12 repelling beads joined by 12 springs

Classical beads a to l move in three dimensions. Each of the springs ab, bc, cd, de, di, ef, ei, fg, gh, ij, jk, kl has the energy r²/2, and each of the 66 pairs of beads adds 1/r, r being their distance. Springs can cross. Enclose the lowest energy E₀.

Bounds are rounded outwards (lower ones down, upper ones up), the best c down, and energies in other dimensions up. Gaps come from the printed bounds.

For any w > 0, 1/r ≥ m(w) − wr²/2 with m = (3/2)w^(1/3), and equality at w = 1/r³. Giving each pair a weight w leaves Σ m(w) plus a quadratic form in the positions, with the matrix Ω = L − L(w), where L is the springs' graph Laplacian and L(w) that of the weights. So Ω ⪰ 0 proves E₀ ≥ Σ m(w).

Equal weights. The degrees are 1, 2, 2, 3, 3, 2, 2, 1, 3, 2, 2, 1, and det(λ − L) = λ(λ − 2)(λ − 3)²(λ² − 4λ + 2)(λ³ − 6λ² + 7λ − 1)². Its lowest nonzero root, 0.1658, must cover the eigenvalue 12w of L(w), so w = 0.01381 (rounded down) and E₀ ≥ 23.75.

Paths. There are 12, 12, 12, 12, 9, 6, 3 pairs at graph distances D = 1, 2, 3, 4, 5, 6, 7. Try w = c/D³. By Cauchy–Schwarz a pair's r² is at most D times the sum of r² along a shortest path, so it loads each spring there by c/D², shared equally among such paths. The loads, divided by c, are
cd ef ij: 1 + 3/4 + 5/9 + 6/16 + 6/25 + 4/36 + 2/49 = 3.0725
bc fg jk: 1 + 2/4 + 3/9 + 4/16 + 4/25 + 4/36 + 2/49 = 2.3953
de di ei: 1 + 2/4 + 3/9 + 4/16 + 3/25 + 2/36 + 1/49 = 2.2793
ab gh kl: 1 + 1/4 + 1/9 + 2/16 + 2/25 + 2/36 + 2/49 = 1.6625
Loads up to 1 keep Ω ⪰ 0, so c ≈ 0.3255. The unrounded c gives m ≈ 1.0318, 0.5159, 0.3439, 0.2579, 0.2064, 0.1720, 0.1474 and E₀ ≥ 29.12. Testing Ω directly allows c = 0.4142, for 31.56.

Free weights. E is convex in the Gram matrix of the beads, so its minimum in 11 dimensions is easy to find, and its unrounded distances give the best w, here rounded down.
pairs | D | r | w | m
ab gh kl | 1 | 1.154 | 0.65 | 1.2994
bc fg jk | 1 | 1.344 | 0.412 | 1.1162
cd ef ij | 1 | 1.528 | 0.28 | 0.9813
de di ei | 1 | 1.299 | 0.456 | 1.1546
ac fh jl | 2 | 2.498 | 0.0641 | 0.6003
bd eg ik | 2 | 2.872 | 0.0422 | 0.5222
ce ci df dj ej fi | 2 | 2.731 | 0.049 | 0.5489
ad eh il | 3 | 4.026 | 0.0153 | 0.3724
be bi dg dk ek gi | 3 | 4.049 | 0.015 | 0.3699
cf cj fj | 3 | 3.946 | 0.0162 | 0.3795
ae ai dh dl el hi | 4 | 5.192 | 0.00714 | 0.2888
bf bj cg ck fk gj | 4 | 5.153 | 0.0073 | 0.2910
af aj ch cl fl hj | 5 | 6.235 | 0.00412 | 0.2405
bg bk gk | 5 | 6.273 | 0.00405 | 0.2391
ag ak bh bl gl hk | 6 | 7.295 | 0.00257 | 0.2055
ah al hl | 7 | 8.272 | 0.00176 | 0.1811
Ω has the diagonal 0.239, 0.838, 1.091, 1.608, 1.608, 1.091, 0.838, 0.239, 1.608, 1.091, 0.838, 0.239, and exact elimination finds only the positive pivots 0.239, 0.326, 0.325, 0.387, 1.20, 0.736, 0.397, 0.0008, 0.247, 0.163, 0.01. So E₀ ≥ 32.205. Weights of 14 digits (0.02 s) give 32.219915, and with the best of 150 descents in 3D,
32.219915 ≤ E₀ ≤ 32.219916.

Relative to the upper bound, the gap is 26% with equal weights, 9.6% with paths, 2.0% with the best c and under 0.0001% with free weights. The relaxed optimum spans 2 dimensions (numerically), with Σx² = 62.5, 62.5 along its principal axes. In a ground state the form ½ Σ Ω_ij x_i·x_j of the 14-digit weights can't exceed their gap, 1×10⁻⁶. Past its lowest 3, the eigenvalues of that Ω exceed 0.11, so the squared distances from a plane sum to at most 2×10⁻⁵. In 1D the best found is 41.515.